Random isotopes in a harmonic stacked honeycomb lattice: the zero-point energy

Atoms of mass 1 on the infinite stacked honeycomb lattice (honeycomb layers directly above one another) have one displacement x each. A site has 3 in-plane bonds and 2 interlayer bonds. A bond costs ½K(x_i − x_j)², with K = 2 (in-plane) and 1 (interlayer). Independently, with probability 1/2, each atom has its mass multiplied by 2.
Bound the quantum ground-state energy per atom, e, with ħ = 1.

Bounds and ranges, including those in percent, are rounded outwards (lower ends down, upper ends up). Gaps and other percentages come from the printed bounds.

Let ξ = 1 or 1/2 be the factor on an atom's inverse mass, so that ξ_k = ⟨ξᵏ⟩ = 3/4, 5/8, 9/16, 17/32, 33/64. With D the force-constant matrix in mass-weighted coordinates, e = ½ tr √D per atom. This is 1.366935 to 1.367002 if every ξ = 1, and 0.966569 to 0.966616 if every ξ = 1/2. It is jointly concave in the ξ's and, as a trace norm, jointly convex in their square roots. By Jensen's inequality, the uniform crystal with ξ = 3/4 gives e ≤ 1.18386, and that with ξ = 0.7285 ≤ ⟨√ξ⟩² gives e ≥ 1.16670. The latter is also the energy of two pure domains, up to rounding, and in that form e ≥ 1/2 × 1.366935 + 1/2 × 0.966569 ≥ 1.16675.

At most μ₀ = 1 mode per atom can have ω > 0. The moments μ_k = tr Dᵏ per atom are sums over closed walks on the atoms. Staying has the weight 8/m, and stepping along a bond −K/m. Using one atom j times brings a factor ξ_j:
μ₁ = 8ξ₁ = 6
μ₂ = 64ξ₂ + 14ξ₁² = 383/8
μ₃ = 512ξ₃ + 336ξ₁ξ₂ = 891/2
μ₄ = 4096ξ₄ + 3584ξ₁ξ₃ + 1842ξ₂² + 292ξ₁²ξ₂ + 48ξ₁⁴ = 36203/8
μ₅ = 32768ξ₅ + 35840ξ₁ξ₄ + 37840ξ₂ξ₃ + 5840ξ₁²ξ₃ + 5840ξ₁ξ₂² + 1920ξ₁³ξ₂ = 388353/8

Now 2e sums ω over the modes, and μ_k sums ω²ᵏ. By Hölder's inequality, e ≤ ½√(μ₀μ₁) ≤ 1.2248 and e ≥ ½√(μ₁³/μ₂) ≥ 1.0620. Polynomials that are nonnegative for ω ≥ 0 and have no odd power beyond ω, summed over the modes, do better:
(ω − 2)²(ω − 3)²(ω² + 10ω + 31) = ω⁶ − 32ω⁴ + 583ω² − 1500ω + 1116 ≥ 0, so 3000e ≤ 1116μ₀ + 583μ₁ − 32μ₂ + μ₃, or e ≤ 1.1759.
ω(ω − 2)²(ω − 3)²(31ω³ + 310ω² + 1111ω + 1500) = 31ω⁸ − 842ω⁶ + 8623ω⁴ − 50004ω² + 54000ω ≥ 0, so 108000e ≥ 50004μ₁ − 8623μ₂ + 842μ₃ − 31μ₄, or e ≥ 1.1298.

Such polynomials with n double roots need the moments up to μ_2n, and the best roots are Gauss nodes. The moments are exact, from an expansion in the fluctuations of ξ with the listed number of terms.
n | μ_2n/μ_(2n−1) | terms | e ≥ | e ≤ | gap/upper bound | seconds from n − 1 to n
2 | 10.2 | 355 | 1.144 | 1.175 | 2.6% | 0.002
3 | 11.1 | 2585 | 1.1598 | 1.1696 | 0.84% | 0.005
4 | 11.7 | 17595 | 1.1642 | 1.1683 | 0.35% | 0.02
5 | 12.1 | 116053 | 1.16585 | 1.16785 | 0.17% | 0.2
6 | 12.3 | 755985 | 1.16658 | 1.16767 | 0.093% | 2
The moments haven't caught up with the lower bound from uniform crystals, and 1.16675 ≤ e ≤ 1.16767.

The random mixture lies at most 0.079% above two pure domains. At other probabilities, with n = 5 or the domains for the lower bound:
probability | μ₁ | μ₂ | e ≥ | e ≤ | excess over domains
0.1 | 7.6 | 71.835 | 1.32689 (domains) | 1.32751 | at most 0.047%
0.25 | 7 | 62.71875 | 1.26684 (domains) | 1.26775 | at most 0.072%
0.75 | 5 | 33.46875 | 1.06666 (domains) | 1.06758 | at most 0.087%
0.9 | 4.4 | 25.035 | 1.00660 (domains) | 1.00724 | at most 0.064%